Raising a lower bound a few operators at a time: 6 electrons in 6 orbitals of the anion N[CH-]Cl

The anion CH₃ClN⁻ (SMILES N[CH-]Cl). Bond lengths in Å: N–C 1.39; C–Cl 2.08; N–H4 1.03. We keep 6 electrons in 6 localized RHF/6-31G orbitals, and freeze the other 28. Filled in the mean field: 1 = σ(N–C), 2 = σ(N–H4), 3 = σ(C–Cl). Empty: 4 = σ*(C–Cl), 5 = σ*(N–H4), 6 = σ*(N–C).

Let a_p and b_p remove an up and a down electron from orbital p, and E_pq = a_p†a_q + b_p†b_q. Then H = Σ h_pq E_pq + ½ Σ (pq|rs) (E_pq E_rs − δ_qr E_ps) is defined by these rounded integrals, with h_pq = h_qp and (pq|rs) = (qp|rs) = (rs|pq). Any others are set to zero. That can drop small repulsion integrals, apart from their mean field, which we add to h. With that and the rounding, this H is only a model of the active space. Energies are in millihartree.
h11 = −2971, h22 = −2700, h33 = −1874, h44 = −1676, h55 = −1707, h66 = −1758, h12 = −205, h13 = −54, h14 = −31, h15 = −30, h16 = −195, h23 = −1, h24 = 18, h25 = −313, h26 = −59, h34 = −170, h35 = −12, h36 = 74, h45 = −3, h46 = 80, h56 = −44
(11|11) = 774, (11|22) = 475, (11|33) = 286, (11|44) = 463, (11|55) = 464, (11|66) = 678, (22|22) = 743, (22|33) = 210, (22|44) = 286, (22|55) = 671, (22|66) = 435, (33|33) = 549, (33|44) = 391, (33|55) = 205, (33|66) = 304, (44|44) = 546, (44|55) = 281, (44|66) = 498, (55|55) = 659, (55|66) = 427, (66|66) = 661
(12|12) = 24, (14|14) = 20, (15|15) = 23, (16|16) = 162, (25|25) = 173, (26|26) = 20, (34|34) = 77, (36|36) = 8, (46|46) = 35, (56|56) = 21
(11|12) = 18, (11|15) = −15, (11|16) = 62, (11|25) = 127, (11|26) = 29, (11|34) = 83, (11|36) = −28, (11|45) = −12, (11|46) = 13, (11|56) = −13, (22|12) = 31, (22|15) = 29, (22|16) = 116, (22|23) = −7, (22|24) = −18, (22|25) = 46, (22|26) = −6, (22|34) = 34, (22|35) = 6, (22|36) = −18, (22|45) = −6, (33|13) = 8, (33|14) = 16, (33|16) = −41, (33|25) = 15, (33|26) = 11, (33|34) = −57, (33|36) = 8, (33|46) = −25, (44|13) = 7, (44|15) = −10, (44|16) = −83, (44|24) = 9, (44|25) = 48, (44|26) = 22, (44|34) = 81, (44|36) = −11, (55|12) = 19, (55|15) = 19, (55|16) = 115, (55|23) = −6, (55|24) = −16, (55|25) = 21, (55|26) = −10, (55|34) = 33, (55|35) = 7, (55|36) = −17, (55|56) = −10, (66|12) = 8, (66|15) = −15, (66|16) = 10, (66|25) = 116, (66|26) = 24, (66|34) = 93, (66|36) = −26, (66|45) = −10, (66|46) = 9, (66|56) = −14
(12|15) = 19, (12|16) = 16, (12|25) = 14, (12|26) = 16, (12|56) = 16, (13|14) = 7, (13|16) = −10, (13|46) = −10, (14|36) = −7, (14|46) = −21, (15|25) = −8, (15|26) = 13, (15|56) = 19, (16|24) = −9, (16|25) = 56, (16|26) = −9, (16|34) = −25, (16|45) = −6, (16|56) = −12, (25|34) = 12, (25|36) = −6, (25|45) = −8, (25|56) = −15, (26|34) = 6, (26|56) = 16, (34|36) = −13, (36|46) = 10

E₀ is the lowest energy of this finite-basis H for 6 electrons with total spin 0. ⟨H⟩ is linear in the moments γ_pq = ⟨E_pq⟩ and Γ(pq|rs) = ⟨E_pq E_rs⟩ − δ_qr γ_ps, the spin-free one- and two-electron reduced density matrices (RDMs). As H is real, we can take the state to be real, with γ_pq = γ_qp and Γ(pq|rs) = Γ(rs|pq) = Γ(qp|sr). Minimizing ⟨H⟩ over all values of the moments that meet a chosen set of necessary conditions is a semidefinite program, and gives a lower bound (the variational 2-RDM method, or bootstrap).

Our operators are the excitations E_pq, the triplet excitations M_pq = √6 b_p†a_q, the singlet pairs S_pq = b_q a_p + b_p a_q, the triplet pairs T_pq = √6 a_q a_p, the hole pairs S† and T†, and c_p = √2 a_p and c†. The square roots only clear fractions. Averaging a state over all directions of its spin leaves γ and Γ unchanged, so we always do so, for trial states too. Then γ and Γ determine the averages of our operators' products. Normal ordering gives
⟨E_pq†E_rs⟩ = δ_pr γ_qs + Γ(qp|rs)
⟨M_pq†M_rs⟩ = 3δ_pr γ_qs − Γ(qp|rs) − 2Γ(qs|rp)
⟨S_pq†S_rs⟩ = Γ(pr|qs) + Γ(ps|qr)
⟨T_pq†T_rs⟩ = Γ(pr|qs) − Γ(ps|qr)

The N-representability conditions that we impose are:
- Sum rules, two for the number of electrons and one for the total spin: Σ γ_pp = 6, Σ_r Γ(pq|rr) = 5γ_pq and Σ_r Γ(pr|rq) = −γ_pq.
- Box bounds: 0 ≤ γ_pp ≤ 2, 0 ≤ Γ(pp|qq) ≤ 4, and any other γ is within ±1 and Γ within ±2.
- ⟨A†A⟩ ≥ 0 for each single operator A above.
- The square O†O has ⟨O†O⟩ ≥ 0 for every real combination O of the operators in a chosen basis, so that their moment matrix ⟨A†B⟩ is positive semidefinite. It has a block for each type of operator, and the constant 1 counts as type E. Complete blocks give the P (S, T), Q (S†, T†) and G (E, M) conditions.

This H is small enough to diagonalize, so we do that first. To make a trial state, we take the main kets of the exact lowest state, and optimize and round their amplitudes. This trial state, which we don't normalize, gives an upper bound. In its kets, pq creates the singlet pair a_p†b_q† + a_q†b_p†, and pp creates a_p†b_p†.
ψ = 500|11 22 33⟩ − 46|11 33 55⟩ − 36|22 33 66⟩ − 30|11 22 44⟩ + 8|11 22 34⟩ − 7|16 25 33⟩ + 5|11 22 46⟩ − 5|12 33 55⟩ − 5|22 33 44⟩ − 4|11 25 34⟩ − 4|11 33 66⟩ + 4|12 33 56⟩ − 4|12 33 66⟩ + 4|16 22 34⟩ − 4|22 33 55⟩ + 4|33 55 66⟩ + 3|11 44 55⟩ − 3|13 22 46⟩ + 2|11 25 36⟩ − 2|11 26 34⟩ + 2|16 24 33⟩ + 2|22 44 66⟩
Its energy is U ≈ −9226.886, and its correlation energy, counted from its first ket, is 39. The orbitals hold 1.99, 1.98, 1.99, 0.01, 0.02 and 0.01 electrons. By the gap we mean U minus the lower bound, and by a gain or loss a rise or fall of the lower bound. We also solve with complete blocks beforehand, and use that bound and E₀ to judge our progress and decide when to stop.

We start from 36 operators, and add 32 by a quick search that, after each solve, takes the candidate with the highest estimated gain per operator. That gives this basis:
Complete blocks: S†, T†
Block E: 1, E16, E22, E24, E25, E26, E34, E36, E43, E44, E52, E54, E55, E61
Block S: all but S12, S13, S14, S23, S33 and S35
Block T: T24, T25, T26
The bound is then −9247.89.

At each step we look for single operators or small groups that would rule out the current minimizer, and shortlist them, mainly by cheap estimates that use ψ. We try each candidate by solving again, and keep the one that raises the bound most per operator. Those that we show or work through are picked afterwards: the winner, and a sample that favours large gains and violations. Choices are made before rounding, and ties or very near ties are broken arbitrarily. Gains, losses and computed bounds follow from the rounded gaps, so a very small gain or loss shows as zero. Moments, matrix entries, weights and other diagnostics are each rounded from unrounded values, so they can disagree in the last digits, or show as zero when small. Numbers are computed in floating point unless they are called proved. Proved bounds are rounded outwards, and the windows between them come from the printed numbers, as do percentages. By the minimizer we mean the optimal moments, taken near their analytic centre if they aren't unique.

The dual solution is a certificate: it writes ⟨H⟩ as the bound plus nonnegative terms, such as weighted squares. A term's slack is its value in ψ, so the slacks add up to the gap and show where the bound, or ψ, falls short. In a tight certificate, an operator's square can therefore have a large weight only if the operator nearly annihilates ψ. A certificate's split into squares isn't unique, so squares that we quote in different places can come from different splits. If a square averages to −v at the minimizer, forcing it up to zero should raise the bound by about kv²/2, where k is its stiffness. A new operator often gains more than that, since it allows other squares too. One extra solve gives the stiffness of every square: 1/k = gᵀ(∇²Φ)⁻¹g, where g is the gradient of that average with respect to the independent moments, and Φ = −μ Σ log det is the interior-point solver's barrier, summed over the blocks and scalar inequalities, at the central path's point with μ = gap/200.

Step 1. The gap is 21.00. We try 30 candidates, and show 9.
Terms with most slack, taking at most one from each block: the square of E16 + 0.62 E25 + 0.52 E22 − 0.99 + … with weight 151 has 2.3; the square of S12† + 0.67 S15† − 0.66 S11† − 0.58 S33† + … with weight 64 has 2.3.
The off-diagonal moments that lower the minimizer's energy most, relative to ψ, are γ34 = 0.07 (0.03 in ψ; coefficient −340 in ⟨H⟩, counting every term with this moment), Γ(16|16) = −0.20 (−0.14 in ψ; coefficient 162 in ⟨H⟩), Γ(25|66) = −0.04 (0.00 in ψ; coefficient 232 in ⟨H⟩) and Γ(34|34) = −0.22 (−0.12 in ψ; coefficient 77 in ⟨H⟩).
add | lowest eigenvector of the enlarged matrix | eigenvalue −v | eigenvector's square in ψ | k | kv²/2 | gain
E14 | 0.7 E14 + 0.6 E54 − 0.2 E55 − 0.05 E61 + … | −0.14 | 0.010 | 120 | 1.2 | 1.26
E33 | 0.6 E25 − 0.4 E33 − 0.4 E44 + 0.3 E22 + … | −0.021 | 0.0032 | 4100 | 0.90 | 3.25
E41 | 0.9 E26 − 0.4 E36 + 0.1 E24 + 0.07 E41 + … | −0.0086 | 0.017 | 3300 | 0.12 | 0.34
E56 | 0.7 E56 − 0.4 E16 + 0.4 E24 + 0.3 E34 + … | −0.23 | 0.013 | 23 | 0.61 | 2.70
M15, M66 | 0.8 M66 + 0.7 M15 | −0.12 | 0.006 | 120 | 0.86 | 0.84
S12 | 0.7 S56 − 0.5 S55 − 0.4 S66 + 0.1 S12 + … | −0.021 | 0.011 | 3700 | 0.82 | 1.30
S13 | 0.9 S46 + 0.4 S44 − 0.2 S34 − 0.09 S13 + … | −0.015 | 0.011 | 3200 | 0.36 | 0.52
T45 | 0.7 T45 + 0.7 T26 + 0.1 T24 + … | −0.26 | 0.017 | 3.7 | 0.13 | 0.15
T56 | 0.7 T26 + 0.6 T56 + 0.4 T24 − 0.04 T25 | −0.049 | 0.021 | 420 | 0.50 | 1.00
We keep E33, which counts the electrons in σ(C–Cl). The sum E33 + E44 counts the electrons in σ(C–Cl) and σ*(C–Cl) together, and that number fluctuates much less than its parts: its variance is 0.00071 in ψ, against 0.016 for E33 alone. The new certificate has E33 in the square of E25 + 0.92 E16 − 0.45 E33 − 0.34 E44 + 1.11 + …, with weight 150.

Step 2. The gap is 17.75. We try 29 candidates, and show 11.
(a) The minimizer has Γ(12|55) = 0.015 (0.004 in ψ; coefficient 38 in ⟨H⟩), Γ(15|52) = −0.010 (−0.002 in ψ; coefficient −16 in ⟨H⟩), Γ(11|55) = 0.024, Γ(15|51) = −0.015, Γ(22|55) = 0.002 and Γ(25|52) = 0.002. For O = T25 − 0.5 T15,
⟨O†O⟩ = [Γ(22|55) − Γ(25|52)] + 0.25[Γ(11|55) − Γ(15|51)] − [Γ(12|55) − Γ(15|52)] = 0.0000 + 0.0098 − 0.0250 = −0.0152, against 0.0090 in ψ.
Adding T15 would give the enlarged matrix the lowest eigenvalue −0.021, whose eigenvector's square has stiffness 1400, which suggests a gain of 0.31. It gains 0.77.
(b) The minimizer has Γ(24|65) = −0.16 (0.00 in ψ; coefficient 0 in ⟨H⟩), γ44 = 0.02, γ66 = 0.02, Γ(24|42) = −0.01 and Γ(56|65) = −0.02. For O = E24 + E56,
⟨O†O⟩ = [γ44 + Γ(24|42)] + [γ66 + Γ(56|65)] + 2Γ(24|65) = 0.01 + 0.00 − 0.32 = −0.31, against 0.014 in ψ.
Adding E56 would give eigenvalue −0.21 and stiffness 26, so we expect 0.57. It gains 2.02.
(c) The minimizer has Γ(25|64) = 0.17 (0.00 in ψ; coefficient 0 in ⟨H⟩) and Γ(25|36) = 0.16 (0.02 in ψ; coefficient −12 in ⟨H⟩). For A = E64, B = E36 and C = E52,
⟨A†A⟩ = γ44 + Γ(46|64) = 0.015
⟨A†B⟩ = Γ(36|46) = −0.001, ⟨B†B⟩ = γ66 + Γ(36|63) = 0.017
⟨A†C⟩ = Γ(25|64) = 0.167, ⟨B†C⟩ = Γ(25|36) = 0.155, ⟨C†C⟩ = γ22 + Γ(25|52) = 1.98
So O = A + 0.8B − 0.15C has ⟨O†O⟩ = −0.018, against 0.050 in ψ.
Adding E64 would give eigenvalue −0.027 and stiffness 360, so we expect 0.13. It gains 0.84.
Gains from other candidates: E14 → 1.43; E15 → 1.39; E42 → 0.71; M14, M54 and M65 → 1.41; S12 → 1.16; S13 → 0.36; S33 → 0.64; T45 → 0.12.
We keep E56, which moves an electron from σ*(N–C) to σ*(N–H4). Since E56 takes an electron from the nearly empty σ*(N–C), it nearly annihilates ψ, and its square averages to only 0.013 there. The new certificate has E56 in the square of E56 − 0.83 E25 − 0.6 E55 + 0.59 E54 + …, with weight 31.

Step 3. The gap is 15.73. We try 29 candidates, and show 11.
Off the diagonal, the energy is lowered most by γ34 = 0.052 (0.029 in ψ; coefficient −340 in ⟨H⟩), Γ(16|16) = −0.19 (−0.14 in ψ; coefficient 162 in ⟨H⟩) and Γ(25|25) = −0.210 (−0.182 in ψ; coefficient 173 in ⟨H⟩).
The minimizer has Γ(14|42) = 0.009 (0.000 in ψ; coefficient 0 in ⟨H⟩), Γ(14|45) = −0.012 (0.000 in ψ; coefficient 0 in ⟨H⟩), Γ(14|41) = −0.018 (−0.009 in ψ; coefficient 20 in ⟨H⟩), γ44 = 0.018, Γ(24|42) = −0.010, Γ(24|45) = 0.007 and Γ(45|54) = 0.007. For O = E14 − 0.7 E24 + 0.5 E54,
⟨O†O⟩ = [γ44 + Γ(14|41)] + 0.49[γ44 + Γ(24|42)] + 0.25[γ44 + Γ(45|54)] − 1.4Γ(14|42) + Γ(14|45) − 0.7Γ(24|45) = 0.000 + 0.004 + 0.006 − 0.013 − 0.012 − 0.005 = −0.020, against 0.0025 in ψ.
Adding E14 would give eigenvalue −0.018 and stiffness 380, so we expect 0.06. It gains 0.41.
Other candidates:
add | eigenvector | −v | in ψ | k | kv²/2 | gain
E14, E65 | 0.7 E14 + 0.7 E65 − 0.09 E56 − 0.07 E24 + … | −0.13 | 0.009 | 82 | 0.69 | 1.22
E41 | 0.7 E26 + 0.6 E56 − 0.4 E36 + 0.09 E41 + … | −0.017 | 0.026 | 3200 | 0.46 | 0.74
E45 | 0.7 E16 − 0.7 E45 − 0.1 E36 − 0.09 E34 + … | −0.11 | 0.009 | 86 | 0.52 | 0.72
E46 | 0.6 E46 − 0.4 E16 + 0.3 E44 − 0.3 E36 + … | −0.013 | 0.0061 | 310 | 0.03 | 0.25
E53 | 0.8 E26 − 0.4 E16 − 0.3 E24 + 0.08 E53 + … | −0.013 | 0.017 | 1300 | 0.11 | 0.35
E63 | 0.8 E25 + 0.6 E24 + 0.1 E34 − 0.09 E63 + … | −0.016 | 0.016 | 3000 | 0.38 | 1.13
S12 | 0.6 S56 − 0.6 S55 − 0.4 S66 + 0.1 S12 + … | −0.021 | 0.011 | 4300 | 0.95 | 1.20
S14 | 0.7 S14 − 0.6 S46 + 0.3 S16 − 0.2 S24 + … | −0.020 | 0.0044 | 380 | 0.08 | 0.76
S35 | 0.7 S35 + 0.6 S44 + 0.3 S55 + 0.3 S46 + … | −0.031 | 0.013 | 37 | 0.02 | 0.17
T15, T46 | 0.7 T46 + 0.7 T15 − 0.1 T25 + 0.06 T26 + … | −0.22 | 0.024 | 21 | 0.51 | 1.42
We keep S12, which takes a singlet pair from σ(N–C) and σ(N–H4).

Step 4. The gap is 14.53. We try 29 candidates, and show 10.
Slack in each block or other part of the certificate, leaving out any that rounds to zero: single operators 0.6, E 3.6, S 2.4, S† 5.1, T 0.2, T† 2.6.
Terms with most slack: the square of E16 + 0.55 E25 − 0.53 E34 − 0.5 + … with weight 137 has 1.6; the square of S33† + 0.93 S11† − 0.61 S15† + 0.49 S13† + … with weight 43 has 1.1; the square of S15 − 0.89 S25 + 0.83 S56 + 0.46 S26 + … with weight 50 has 1.1.
(a) The minimizer has Γ(14|56) = −0.11 (0.00 in ψ; coefficient 0 in ⟨H⟩), Γ(16|54) = 0.11 (0.00 in ψ; coefficient −12 in ⟨H⟩), Γ(11|55) = 0.03, Γ(15|51) = −0.02, Γ(44|66) = 0.01 and Γ(46|64) = −0.01. For O = T46 + 0.9 T15,
⟨O†O⟩ = [Γ(44|66) − Γ(46|64)] + 0.81[Γ(11|55) − Γ(15|51)] + 1.8[Γ(14|56) − Γ(16|54)] = 0.02 + 0.04 − 0.40 = −0.34, against 0.045 in ψ.
Adding T15 and T46 would give eigenvalue −0.18 and stiffness 22, so we expect 0.36. They gain 1.16, and separately they gain 0.66 and 0.00.
(b) The minimizer has Γ(16|24) = 0.14 (0.02 in ψ; coefficient −18 in ⟨H⟩) and Γ(24|36) = 0.10 (0.01 in ψ; coefficient 0 in ⟨H⟩). For A = E16, B = E36, C = E42 and D = E61,
⟨A†A⟩ = γ66 + Γ(16|61) = 0.022
⟨A†B⟩ = Γ(16|63) = −0.0046, ⟨B†B⟩ = γ66 + Γ(36|63) = 0.009
⟨A†C⟩ = Γ(16|24) = 0.139, ⟨B†C⟩ = Γ(24|36) = 0.099, ⟨C†C⟩ = γ22 + Γ(24|42) = 1.97
⟨A†D⟩ = Γ(16|16) = −0.182, ⟨B†D⟩ = Γ(16|36) = 0.004, ⟨C†D⟩ = Γ(16|42) = −0.01, ⟨D†D⟩ = γ11 + Γ(16|61) = 1.98
So O = A + 0.7B − 0.1C + 0.1D has ⟨O†O⟩ = −0.018, against 0.021 in ψ.
Adding E42 would give eigenvalue −0.015 and stiffness 3100, so we expect 0.35. It gains 0.96.
Gains from other candidates: E13 → 0.26; E31 → 0.16; E41 → 0.96; E45 → 0.62; M16, M45 and M61 → 0.57; S13 → 0.82; T15 → 0.66; T16 → 0.40.
We keep E42, which moves an electron from σ(N–H4) to σ*(C–Cl).

Step 5. The gap is 13.57. We try 29 candidates, and show 11.
(a) The minimizer has Γ(12|66) = 0.010 (0.003 in ψ; coefficient 16 in ⟨H⟩) and Γ(16|62) = −0.006 (−0.002 in ψ; coefficient −18 in ⟨H⟩). For A = T16 and B = T26,
⟨A†A⟩ = Γ(11|66) − Γ(16|61) = 0
⟨A†B⟩ = Γ(12|66) − Γ(16|62) = 0.016, ⟨B†B⟩ = Γ(22|66) − Γ(26|62) = 0.027
So O = A − 0.5B has ⟨O†O⟩ = −0.0093, against 0.0071 in ψ.
Adding T16 would give eigenvalue −0.0080 and stiffness 5500, so we expect 0.18. It gains 0.39.
(b) The minimizer has Γ(14|36) = 0.107 (0.00 in ψ; coefficient −14 in ⟨H⟩), Γ(46|64) = −0.007 (0.000 in ψ; coefficient 35 in ⟨H⟩), Γ(11|33) = 3.95, Γ(13|31) = −1.97, Γ(16|34) = 0.057 and Γ(44|66) = 0.012. For O = S46 − 0.1 S13,
⟨O†O⟩ = [Γ(44|66) + Γ(46|64)] + 0.01[Γ(11|33) + Γ(13|31)] − 0.2[Γ(14|36) + Γ(16|34)] = 0.0050 + 0.0198 − 0.0328 = −0.0080, against 0.013 in ψ.
Adding S13 would give eigenvalue −0.014 and stiffness 5000, so we expect 0.49. It gains 0.80.
(c) The minimizer has Γ(25|36) = 0.14 (0.02 in ψ; coefficient −12 in ⟨H⟩). For A = E25, B = E24, C = E52 and D = E63,
⟨A†A⟩ = γ55 + Γ(25|52) = 0.0248
⟨A†B⟩ = γ45 + Γ(24|52) = −0.0006, ⟨B†B⟩ = γ44 + Γ(24|42) = 0.001
⟨A†C⟩ = Γ(25|25) = −0.202, ⟨B†C⟩ = Γ(24|25) = −0.008, ⟨C†C⟩ = γ22 + Γ(25|52) = 1.98
⟨A†D⟩ = Γ(25|36) = 0.137, ⟨B†D⟩ = Γ(24|36) = 0.057, ⟨C†D⟩ = Γ(25|63) = −0.02, ⟨D†D⟩ = γ33 + Γ(36|63) = 1.97
So O = A + 0.6B + 0.1C − 0.1D has ⟨O†O⟩ = −0.011, against 0.019 in ψ.
Adding E63 would give eigenvalue −0.012 and stiffness 6400, so we expect 0.46. It gains 1.00.
Gains from other candidates: E13 → 0.20; E21 → 0.33; E31 → 0.26; E35 → 0.17; E45 → 0.94; M14 and M65 → 0.55; T15 → 0.57; T15 and T46 → 1.37.
We keep E63, which moves an electron from σ(C–Cl) to σ*(N–C).

Step 6. The gap is 12.57. We try 29 candidates, and show 12.
(a) The minimizer has Γ(34|54) = −0.023 (0.000 in ψ; coefficient 0 in ⟨H⟩), Γ(33|55) = 0.025, Γ(35|53) = −0.016 and Γ(44|44) = 0.009. For O = S35 + 0.9 S44,
⟨O†O⟩ = [Γ(33|55) + Γ(35|53)] + 1.62Γ(44|44) + 3.6Γ(34|54) = 0.009 + 0.015 − 0.083 = −0.059, against 0.031 in ψ.
Adding S35 would give eigenvalue −0.040 and stiffness 36, so we expect 0.03. It gains 0.21.
(b) The minimizer has Γ(16|54) = 0.15 (0.00 in ψ; coefficient −12 in ⟨H⟩), γ55 = 0.02, γ66 = 0.02, Γ(16|61) = 0.00 and Γ(45|54) = 0.00. For O = E16 − E45,
⟨O†O⟩ = [γ66 + Γ(16|61)] + [γ55 + Γ(45|54)] − 2Γ(16|54) = 0.02 + 0.02 − 0.30 = −0.26, against 0.033 in ψ.
Adding E45 would give eigenvalue −0.13 and stiffness 100, so we expect 0.85. It gains 0.98.
Gains from other candidates: E14 → 0.41; E15 → 0.50; E41 → 0.56; E46 → 0.32; E62 → 0.87; E64 → 0.41; M14 and M65 → 0.58; S33 → 0.59; T15 and T46 → 1.48; T46 → 0.00.
We keep E45, which moves an electron from σ*(N–H4) to σ*(C–Cl). Since E45 takes an electron from the nearly empty σ*(N–H4), it nearly annihilates ψ, and its square averages to only 0.019 there.

Step 7. The gap is 11.59. We try 30 candidates, and show 11.
(a) The minimizer has Γ(26|34) = −0.13 (−0.02 in ψ; coefficient 12 in ⟨H⟩) and Γ(34|34) = −0.17 (−0.12 in ψ; coefficient 77 in ⟨H⟩). For A = E34, B = E43, C = E62 and D = E33,
⟨A†A⟩ = γ44 + Γ(34|43) = 0.0213
⟨A†B⟩ = Γ(34|34) = −0.170, ⟨B†B⟩ = γ33 + Γ(34|43) = 1.99
⟨A†C⟩ = Γ(26|34) = −0.126, ⟨B†C⟩ = Γ(26|43) = 0.01, ⟨C†C⟩ = γ22 + Γ(26|62) = 1.97
⟨A†D⟩ = γ34 + Γ(33|34) = 0.108, ⟨B†D⟩ = Γ(33|34) = 0.06, ⟨C†D⟩ = Γ(26|33) = −0.01, ⟨D†D⟩ = γ33 + Γ(33|33) = 3.97
So O = A + 0.1B + 0.06C − 0.03D has ⟨O†O⟩ = −0.0039, against 0.011 in ψ.
Adding E62 would give eigenvalue −0.0092 and stiffness 12000, so we expect 0.51. It gains 0.85.
(b) The minimizer has Γ(12|55) = 0.014 (0.004 in ψ; coefficient 38 in ⟨H⟩) and Γ(15|52) = −0.009 (−0.002 in ψ; coefficient −16 in ⟨H⟩). For A = T25, B = T15 and C = T26,
⟨A†A⟩ = Γ(22|55) − Γ(25|52) = 0.001
⟨A†B⟩ = Γ(12|55) − Γ(15|52) = 0.023, ⟨B†B⟩ = Γ(11|55) − Γ(15|51) = 0.038
⟨A†C⟩ = Γ(22|56) − Γ(25|62) = 0.003, ⟨B†C⟩ = Γ(12|56) − Γ(16|52) = −0.029, ⟨C†C⟩ = Γ(22|66) − Γ(26|62) = 0.02
So O = A − 0.7B − 0.6C has ⟨O†O⟩ = −0.033, against 0.018 in ψ.
Adding T15 would give eigenvalue −0.019 and stiffness 1700, so we expect 0.31. It gains 0.64.
Gains from other candidates: E13 → 0.09; E14 → 0.27; E46 → 0.31; E53 → 0.03; M11 and M66 → 0.45; M34, M43 and M61 → 0.78; S13 → 0.70; S14 → 0.80; T16 and T46 → 0.40.
We keep E62, which moves an electron from σ(N–H4) to σ*(N–C).

Step 8. The gap is 10.74. We try 29 candidates, and show 9.
Terms with most slack: the square of S15 + 0.64 S56 − 0.53 S25 + 0.31 S26 + … with weight 58 has 1.1; the square of S15† + 0.63 S12† + 0.49 S25† − 0.45 S13† + … with weight 61 has 1.1; the square of E16 − 0.76 E34 + 0.47 E55 − 1.08 + … with weight 150 has 0.9.
(a) The minimizer has Γ(14|66) = −0.020 (0.000 in ψ; coefficient 0 in ⟨H⟩), Γ(16|64) = 0.019 (0.000 in ψ; coefficient 0 in ⟨H⟩), Γ(11|66) = 0.004, Γ(16|61) = 0.004, Γ(44|66) = 0.01 and Γ(46|64) = 0.00. For O = T16 + 0.9 T46,
⟨O†O⟩ = [Γ(11|66) − Γ(16|61)] + 0.81[Γ(44|66) − Γ(46|64)] + 1.8[Γ(14|66) − Γ(16|64)] = 0.000 + 0.008 − 0.070 = −0.062, against 0.0028 in ψ.
Adding T16 and T46 would give eigenvalue −0.039 and stiffness 19, so we expect 0.01. They gain 0.19, and separately they gain 0.18 and 0.00.
(b) The minimizer has Γ(14|46) = 0.011 (0.000 in ψ; coefficient −42 in ⟨H⟩), Γ(14|41) = −0.016 (−0.009 in ψ; coefficient 20 in ⟨H⟩), Γ(11|44) = 0.016, Γ(16|44) = 0.001, Γ(44|66) = 0.005 and Γ(46|64) = 0.001. For O = S14 − 0.8 S46,
⟨O†O⟩ = [Γ(11|44) + Γ(14|41)] + 0.64[Γ(44|66) + Γ(46|64)] − 1.6[Γ(14|46) + Γ(16|44)] = 0.0000 + 0.0038 − 0.0192 = −0.0154, against 0.0080 in ψ.
Adding S14 would give eigenvalue −0.018 and stiffness 170, so we expect 0.03. It gains 0.70.
(c) The minimizer has Γ(14|36) = 0.10 (0.00 in ψ; coefficient −14 in ⟨H⟩) and Γ(34|46) = 0.010 (0.000 in ψ; coefficient 0 in ⟨H⟩). For A = S46, B = S34 and C = S13,
⟨A†A⟩ = Γ(44|66) + Γ(46|64) = 0.006
⟨A†B⟩ = Γ(34|46) + Γ(36|44) = 0.009, ⟨B†B⟩ = Γ(33|44) + Γ(34|43) = 0.013
⟨A†C⟩ = Γ(14|36) + Γ(16|34) = 0.157, ⟨B†C⟩ = Γ(13|34) + Γ(14|33) = −0.02, ⟨C†C⟩ = Γ(11|33) + Γ(13|31) = 1.98
So O = A − 0.4B − 0.1C has ⟨O†O⟩ = −0.012, against 0.013 in ψ.
Adding S13 would give eigenvalue −0.013 and stiffness 5100, so we expect 0.43. It gains 0.63.
Gains from other candidates: E13 → 0.13; E14 → 0.44; E21 → 0.28; E65 → 0.22; M34, M43 and M61 → 0.85; S33 → 0.56.
We keep S14, which takes a singlet pair from σ(N–C) and σ*(C–Cl).

Step 9. The gap is 10.04. We try 30 candidates, and show 10.
Slack by part: single operators 0.6, E 2.3, S 2.0, S† 3.9, T 0.2, T† 1.0.
Off the diagonal, the energy is lowered most by γ34 = 0.047 (0.029 in ψ; coefficient −340 in ⟨H⟩), Γ(16|16) = −0.177 (−0.143 in ψ; coefficient 162 in ⟨H⟩) and Γ(34|34) = −0.17 (−0.12 in ψ; coefficient 77 in ⟨H⟩).
add | eigenvector | −v | in ψ | k | kv²/2 | gain
E14 | 0.8 E14 + 0.3 E54 − 0.3 E55 + 0.2 E44 + … | −0.019 | 0.0077 | 250 | 0.05 | 0.36
E21 | 0.6 E56 + 0.5 E21 + 0.4 E34 + 0.2 E44 + … | −0.011 | 0.0060 | 2500 | 0.15 | 0.38
E64 | 0.7 E34 − 0.4 E64 + 0.2 E55 + 0.2 E54 + … | −0.0049 | 0.0045 | 4100 | 0.05 | 0.11
E66 | 0.8 E34 + 0.5 E66 − 0.3 E55 − 0.2 E24 + … | −0.0081 | 0.0083 | 3200 | 0.10 | 0.24
M11, M66 | 0.7 M11 + 0.7 M66 | −0.014 | 0.0021 | 4300 | 0.42 | 0.45
M22, M55, M66 | 0.6 M22 − 0.6 M66 + 0.5 M55 | −0.018 | 0.0039 | 3200 | 0.52 | 0.56
M34, M43, M61 | M34 − 0.09 M43 + 0.04 M61 | −0.025 | 0.012 | 2400 | 0.75 | 0.76
S13 | 0.8 S46 + 0.4 S44 + 0.3 S14 − 0.08 S13 + … | −0.012 | 0.0088 | 3400 | 0.24 | 0.39
S33 | S44 − 0.2 S16 + 0.1 S66 + 0.08 S33 + … | −0.020 | 0.0042 | 2600 | 0.52 | 0.66
T15 | 0.7 T25 − 0.6 T15 − 0.4 T26 − 0.1 T24 | −0.017 | 0.011 | 2100 | 0.30 | 0.64
We keep S33, which takes a singlet pair from σ(C–Cl). To see why S44 and S33 go together, note that S44|11 22 44⟩ = S33|11 22 33⟩. These kets have amplitudes −30 and 500 in ψ, so they cancel in S44 + 0.06 S33. Its square averages to 0.00042 in ψ, against 0.015 for S44 alone. The new certificate has S33 in the square of S44 + 0.32 S34 + 0.31 S66 + 0.08 S33 + …, with weight 43, and its cross terms with S33 supply 13 of the coefficient 77 of Γ(34|34) in ⟨H⟩.

Step 10. The gap is 9.38. We try 30 candidates, and show 12.
(a) The minimizer has Γ(66|66) = 0.017 (0.011 in ψ) and Γ(16|61) = 0.0043 (0.0009 in ψ; coefficient 162 in ⟨H⟩). For A = M11 and B = M66,
⟨A†A⟩ = 3γ11 − 3Γ(11|11) = 0.000
⟨A†B⟩ = −Γ(11|66) − 2Γ(16|61) = −0.013, ⟨B†B⟩ = 3γ66 − 3Γ(66|66) = 0
So O = A + B has ⟨O†O⟩ = −0.026, against 0.0043 in ψ.
Adding M11 and M66 would give eigenvalue −0.013 and stiffness 4600, so we expect 0.39. They gain 0.54.
(b) The minimizer has Γ(11|55) = 0.016 (0.036 in ψ) and Γ(12|55) = 0.011 (0.004 in ψ; coefficient 38 in ⟨H⟩). For A = T25, B = T15 and C = T26,
⟨A†A⟩ = Γ(22|55) − Γ(25|52) = 0.001
⟨A†B⟩ = Γ(12|55) − Γ(15|52) = 0.017, ⟨B†B⟩ = Γ(11|55) − Γ(15|51) = 0.028
⟨A†C⟩ = Γ(22|56) − Γ(25|62) = 0.005, ⟨B†C⟩ = Γ(12|56) − Γ(16|52) = −0.028, ⟨C†C⟩ = Γ(22|66) − Γ(26|62) = 0.03
So O = A − 0.8B − 0.6C has ⟨O†O⟩ = −0.030, against 0.022 in ψ.
Adding T15 would give eigenvalue −0.016 and stiffness 2300, so we expect 0.29. It gains 0.66.
(c) The minimizer has Γ(14|36) = 0.10 (0.00 in ψ; coefficient −14 in ⟨H⟩). For A = S46 and B = S13,
⟨A†A⟩ = Γ(44|66) + Γ(46|64) = 0.0032
⟨A†B⟩ = Γ(14|36) + Γ(16|34) = 0.150, ⟨B†B⟩ = Γ(11|33) + Γ(13|31) = 1.98
So O = A − 0.1B has ⟨O†O⟩ = −0.0070, against 0.013 in ψ.
Adding S13 would give eigenvalue −0.012 and stiffness 5400, so we expect 0.39. It gains 0.58.
Gains from other candidates: E11 → 0.27; E13 → 0.12; E14 → 0.36; E32 → 0.01; E51 → 0.23; E66 → 0.27; M16, M43 and M61 → 0.82; S35 → 0.08; T16 → 0.16.
We keep T15, which takes a triplet pair from σ(N–C) and σ*(N–H4). The new certificate has T15 in the square of T25 − 0.3 T15 − 0.23 T26 − 0.04 T24, with weight 90, and its cross terms with T15 supply 12 of the coefficient 32 of Γ(12|56) in ⟨H⟩.

Step 11. The gap is 8.72. We try 30 candidates, and show 9.
add | eigenvector | −v | in ψ | k | kv²/2 | gain
E11 | 0.8 E34 − 0.4 E11 + 0.3 E33 − 0.1 E16 + … | −0.0062 | 0.0058 | 5800 | 0.11 | 0.21
E14 | 0.8 E14 − 0.3 E55 + 0.3 E54 + 0.2 E25 + … | −0.018 | 0.0066 | 200 | 0.03 | 0.26
E32 | 0.6 E16 − 0.6 E32 − 0.4 E56 − 0.2 E54 + … | −0.0026 | 0.0055 | 1400 | <0.01 | 0.02
M11, M55 | 0.7 M11 − 0.7 M55 | −0.016 | 0.0050 | 5600 | 0.72 | 0.65
M16, M43, M61 | M16 − 0.09 M61 + 0.04 M43 | −0.017 | 0.0088 | 4500 | 0.65 | 0.70
S13 | 0.9 S46 + 0.3 S44 + 0.3 S14 − 0.08 S13 + … | −0.012 | 0.0072 | 5800 | 0.42 | 0.55
S35 | 0.7 S66 − 0.7 S35 − 0.3 S55 − 0.1 S56 + … | −0.023 | 0.0089 | 15 | <0.01 | 0.08
T16, T46 | 0.7 T16 + 0.7 T46 − 0.1 T26 − 0.04 T15 + … | −0.031 | 0.0013 | 19 | 0.01 | 0.12
T35 | 0.9 T25 − 0.2 T15 − 0.2 T35 − 0.2 T26 + … | −0.00078 | 0.0035 | 7800 | <0.01 | 0.01
We keep S13, which takes a singlet pair from σ(N–C) and σ(C–Cl). The new certificate has S13 in the square of S46 + 0.17 S66 + 0.16 S44 − 0.06 S13 + …, with weight 76, and its cross terms with S13 supply −8.5 of the coefficient −14 of Γ(14|36) in ⟨H⟩.

Step 12. The gap is 8.17. We try 30 candidates, and show 7.
(a) The minimizer has Γ(16|16) = −0.172 (−0.143 in ψ; coefficient 162 in ⟨H⟩) and Γ(15|26) = −0.08 (0.01 in ψ; coefficient 26 in ⟨H⟩). For A = M16, B = M61 and C = M52,
⟨A†A⟩ = 3γ66 − 2Γ(11|66) − Γ(16|61) = 0.035
⟨A†B⟩ = −3Γ(16|16) = 0.52, ⟨B†B⟩ = 3γ11 − 2Γ(11|66) − Γ(16|61) = 5.94
⟨A†C⟩ = −2Γ(15|26) − Γ(16|25) = 0.24, ⟨B†C⟩ = −2Γ(12|56) − Γ(16|52) = 0.01, ⟨C†C⟩ = 3γ22 − 2Γ(22|55) − Γ(25|52) = 5.93
So O = A − 0.1B − 0.04C has ⟨O†O⟩ = −0.019, against 0.011 in ψ.
Adding M16, M52 and M61 would give eigenvalue −0.019 and stiffness 4800, so we expect 0.87. They gain 1.03.
(b) The minimizer has Γ(11|34) = 0.10 (0.06 in ψ; coefficient 166 in ⟨H⟩). For A = E34, B = E11, C = E43 and D = 1,
⟨A†A⟩ = γ44 + Γ(34|43) = 0.0193
⟨A†B⟩ = Γ(11|34) = 0.0962, ⟨B†B⟩ = γ11 + Γ(11|11) = 3.9671
⟨A†C⟩ = Γ(34|34) = −0.1613, ⟨B†C⟩ = Γ(11|34) = 0.096, ⟨C†C⟩ = γ33 + Γ(34|43) = 1.99
⟨A†D⟩ = γ34 = 0.04210, ⟨B†D⟩ = γ11 = 1.9836, ⟨C†D⟩ = γ34 = 0.0421, ⟨D†D⟩ = 1
So O = A − 0.37B + 0.08C + 0.7D has ⟨O†O⟩ = −0.0014, against 0.0055 in ψ.
Adding E11 would give eigenvalue −0.0053 and stiffness 5500, so we expect 0.08. It gains 0.19.
Gains from other candidates: E21 → 0.07; E65 → 0.09; S23 → 0.06; S35 → 0.04; T16 → 0.09.
We keep M16, M52 and M61. Note that M16|22 33 66⟩ = −M61|11 22 33⟩. These kets have amplitudes −36 and 500 in ψ, so they cancel in M16 − 0.072 M61. Its square averages to 0.0010 in ψ, against 0.032 for M16 alone. The new certificate has M61 in the square of M16 − 0.08 M61 − 0.03 M52, with weight 102, and its cross terms with M61 supply 48 of the coefficient 162 of Γ(16|16) in ⟨H⟩.

Step 13. The gap is 7.14. We try 31 candidates, and show 6.
Terms with most slack: the square of S14 − 0.96 S46 + 0.31 S16 + 0.3 S55 + … with weight 46 has 0.6; the square of S15† + 0.45 S12† − 0.44 S11† − 0.25 S33† + … with weight 40 has 0.6; the square of E34 − 0.95 E16 − 0.93 E55 + 3.39 + … with weight 84 has 0.5.
Off the diagonal, the energy is lowered most by γ34 = 0.040 (0.029 in ψ; coefficient −340 in ⟨H⟩), Γ(16|22) = −0.014 (0.001 in ψ; coefficient 232 in ⟨H⟩), Γ(34|66) = −0.014 (0.000 in ψ; coefficient 186 in ⟨H⟩) and Γ(34|34) = −0.151 (−0.119 in ψ; coefficient 77 in ⟨H⟩).
add | eigenvector | −v | in ψ | k | kv²/2 | gain
E11 | 0.8 E34 − 0.4 E11 + 0.3 E33 − 0.2 E25 + … | −0.0083 | 0.0060 | 5000 | 0.17 | 0.25
E65 | 0.7 E65 − 0.5 E36 − 0.5 E34 − 0.2 E56 + … | −0.026 | 0.0085 | 38 | 0.01 | 0.13
M43 | M16 − 0.08 M61 + 0.04 M43 − 0.03 M52 | −0.0077 | 0.010 | 8300 | 0.25 | 0.41
S23 | 0.6 S56 − 0.4 S66 + 0.4 S44 − 0.04 S23 + … | −0.0031 | 0.0056 | 3500 | 0.02 | 0.05
S35 | 0.7 S66 − 0.7 S35 + 0.3 S46 − 0.1 S55 + … | −0.043 | 0.0094 | 10 | 0.01 | 0.05
T36, T46 | 0.8 T46 + 0.6 T36 − 0.2 T15 − 0.1 T26 + … | −0.014 | 0.014 | 540 | 0.05 | 0.04
We keep M43, which moves an electron from σ(C–Cl) to σ*(C–Cl) and flips its spin.

Step 14. The gap is 6.73. We try 30 candidates, and show 7.
Slack by part: single operators 0.5, E 1.5, M 0.5, S 1.5, S† 1.5, T 0.2, T† 1.0.
add | eigenvector | −v | in ψ | k | kv²/2 | gain
E14 | 0.8 E14 − 0.3 E55 + 0.3 E25 + 0.2 E54 + … | −0.018 | 0.0028 | 220 | 0.04 | 0.29
E66 | 0.8 E34 + 0.5 E66 − 0.2 E55 − 0.2 E25 + … | −0.0084 | 0.0064 | 3600 | 0.13 | 0.25
M11, M22 | 0.7 M11 + 0.7 M22 − 0.2 M16 + … | −0.016 | 0.0040 | 2900 | 0.37 | 0.36
M25 | 0.8 M25 + 0.6 M16 − 0.09 M52 − 0.07 M61 + … | −0.021 | 0.0064 | 770 | 0.17 | 0.20
S35 | 0.7 S66 − 0.6 S35 + 0.2 S46 − 0.2 S55 + … | −0.031 | 0.0091 | 12 | 0.01 | 0.06
T16 | 0.9 T16 − 0.3 T26 + 0.2 T25 − 0.2 T15 + … | −0.0032 | 0.0027 | 8200 | 0.04 | 0.14
T45 | 0.7 T45 − 0.6 T15 − 0.4 T26 + 0.2 T25 + … | −0.013 | 0.015 | 26 | <0.01 | 0.01
We keep E14, which moves an electron from σ*(C–Cl) to σ(N–C). The new certificate has E14 in the square of E16 − 0.65 E14 − 0.39 E33 + 0.65 + …, with weight 35, and its cross terms with E14 supply 18 of the coefficient 32 of Γ(14|33) in ⟨H⟩.

In tables, O combines the new operators, and perhaps some already in the basis, so that its square has a negative average at the minimizer.

Steps 15 to 22, showing only what we keep:
step | gap | add | O | ⟨O†O⟩ | in ψ | gain
15 | 6.44 | E51 | E26 − 0.9 E34 + 0.05 E51 − 0.04 E43 + 0.02 E33 | −0.0036 | 0.0074 | 0.26
16 | 6.18 | E15 | E15 + 0.6 E14 − 0.3 E44 + 0.03 E51 | −0.0079 | 0.0029 | 0.22
17 | 5.96 | E11 | E34 − 0.6 E11 + 0.56 E33 + 0.09 E43 | −0.0047 | 0.018 | 0.24
18 | 5.72 | M25 | M25 + 0.7 M16 − 0.1 M52 − 0.1 M61 | −0.026 | 0.011 | 0.25
19 | 5.47 | E21 | E56 + 0.7 E21 | −0.010 | 0.010 | 0.29
20 | 5.18 | E65 | E56 + 0.6 E21 − 0.5 E65 | −0.0054 | 0.012 | 0.33
21 | 4.85 | E12 | E12 − E56 − 0.9 E21 + 0.8 E65 | −0.018 | 0.017 | 0.79
22 | 4.06 | T14, T16 | T16 + 0.4 T14 | −0.0047 | 0.0034 | 0.30

Step 23. The gap is 3.76. We try 32 candidates, and show 4.
Terms with most slack: the square of E55 + 0.99 E22 + 0.54 E12 − 2.97 + … with weight 121 has 0.6; the square of S44 + 0.54 S46 − 0.48 S14 + 0.37 S34 + … with weight 45 has 0.27; the square of T16† + 0.1 T26† − 0.1 T14† + 0.1 T34† + … with weight 102 has 0.22.
Off the diagonal, the energy is lowered most by γ34 = 0.037 (0.029 in ψ; coefficient −340 in ⟨H⟩), Γ(16|22) = −0.008 (0.001 in ψ; coefficient 232 in ⟨H⟩) and Γ(34|34) = −0.133 (−0.119 in ψ; coefficient 77 in ⟨H⟩).
Gains from some candidates: E13, E31, E46 and E64 → 0.24; M35, M36 and M55 → 0.08; M36 → 0.03; T36 → 0.06.
A larger group can help where its members can't. So when progress is slow, we may also add many of a block's operators at once, and repeatedly drop those that the certificate needs least. Of the groups along the way that are small enough for one step (never over 14) and keep over 15% of the gain that the pruning starts with, we take the one that gains most per operator. Blocks that are hardly violated or lack fewer than four operators are left out. A dash means that the operators added gain too little to be worth pruning, or that pruning left no such group.
block | lowest eigenvalue if complete | missing operators | gain from all | group left by pruning | its gain | per operator
E | −0.010 | 10 | 0.49 | E13, E31, E41, E46, E64, E66 | 0.37 | 0.062
M | −0.022 | 31 | 1.02 | M11, M22, M55, M66 | 0.34 | 0.085
T | −0.0044 | 9 | 0.14 | – | – | –
We keep M11, M22, M55 and M66.

Step 24, showing only what we keep:
step | gap | add | O | ⟨O†O⟩ | in ψ | gain
24 | 3.42 | E41 | E14 − 0.5 E36 + 0.04 E41 − 0.03 E63 | −0.0016 | 0.0041 | 0.08

With 30 operators added, the bound is −9230.23 and the gap is 3.34. We stop here to keep the program small.

To judge what completing one block would gain, we can add up kv²/2 over the negative eigenvectors that it would have at the last minimizer:
block | lowest eigenvalue | Σ kv²/2 | gain
E | −0.011 | 0.15 | 0.39
M | −0.020 | 0.23 | 0.68
S | −0.0071 | 0.04 | 0.09
T | −0.0055 | 0.02 | 0.12
Completing every block, which gives all of P, Q and G, would leave a gap of 2.247. Adding the T1 and T2 conditions as well, ⟨O†O + OO†⟩ ≥ 0 for every cubic O, would leave 0.341.

To see which of the first 18 choices still matter, we take each out of the final basis in turn:
operators | gain when added | loss if removed now
E33 | 3.25 | 2.07
E56 | 2.02 | 0.60
S12 | 1.20 | 0.10
E42 | 0.96 | 1.11
E63 | 1.00 | 0.98
E45 | 0.98 | 0.15
E62 | 0.85 | 0.59
S14 | 0.70 | 0.25
S33 | 0.66 | 0.86
T15 | 0.66 | 0.02
S13 | 0.55 | 0.14
M16, M52, M61 | 1.03 | 1.81
M43 | 0.41 | 0.28
E14 | 0.29 | 0.21
E51 | 0.26 | 0.24
E15 | 0.22 | 0.23
E11 | 0.24 | 0.30
M25 | 0.25 | 0.80

A cheaper search takes the candidate with the highest score per operator at each step, without trying the others. Let −v be the lowest eigenvalue that the candidate's block would have at the minimizer, and s the average in ψ of that eigenvector's square. To offset the factors √6, we divide the violations in blocks M, T and T† by 3 before comparing them. From the same start, each score picks up to 14 operators, and stops sooner if it finds no candidate that fits. These are its picks, and the gap after each:
By the violation v: E56 → 18.30; E45 → 17.71; S35 → 17.39; S33 → 16.61; E14 → 16.19; S14 → 15.17; S12 → 14.03; S13 → 13.03; E62 → 11.90; E64 → 11.56; E23 → 11.43; E33 → 9.86; E53 → 9.67; E13 → 9.45.
By the relative violation v/(v + s): E46 → 19.80; E15 → 18.50; E45 → 17.58; E33 → 14.79; S14 → 13.95; E56 → 13.55; S33 → 12.92; E14 → 12.69; S12 → 11.84; S35 → 11.77; S13 → 10.88; E31 → 10.69; E21 → 10.30; E42 → 9.02.
By their product v²/(v + s): E56 → 18.30; E45 → 17.71; S35 → 17.39; S33 → 16.61; S14 → 15.44; E15 → 14.88; S12 → 13.76; E64 → 13.45; E14 → 13.27; E63 → 12.25; E62 → 11.13; S13 → 10.63; E33 → 8.95; E13 → 8.79.
By the estimate kv²/2, capped at gap × v/(v + s): E15 → 19.61; E33 → 16.36; S12 → 14.97; S33 → 14.29; S13 → 13.13; E45 → 12.40; E42 → 11.21; E62 → 10.56; E63 → 9.74; T14 and T16 → 8.73; M11 and M44 → 8.06; M66 → 7.68.
The search above left 7.14 after 14 operators.

The sum-of-squares certificate for the conditions that we chose, rounded to rational numbers and verified in exact arithmetic, proves E₀ ≥ −9230.23. These are some of its main squares:
weight | operator | slack
518 | E16 + 0.25 E22 + 0.25 E55 − 0.51 + … | 0.20
463 | E25 − 0.24 E55 − 0.21 E22 + 0.77 + … | 0.19
237 | E34 − 0.22 E33 − 0.15 E44 + 0.73 + … | 0.13
183 | E22 + E55 + 0.45 E12 − 2.6 + … | 0.43
90 | M16 + 0.24 M25 − 0.09 M11 − 0.08 M61 + … | 0.16
51 | M25 − 0.09 M52 − 0.08 M66 + … | 0.07
The sum E22 + E55 counts the electrons in σ(N–H4) and σ*(N–H4) together, and that number fluctuates much less than its parts: its variance is 0.00095 in ψ, against 0.036 for E22 alone.

With the trial state, we have proved −9230.23 ≤ E₀ ≤ −9226.88, a window of 3.35, or 8.6% of ψ's correlation energy. Our earlier diagonalization gave E₀ ≈ −9227.20, so the lower bound is off by 3.03 and the upper by 0.32.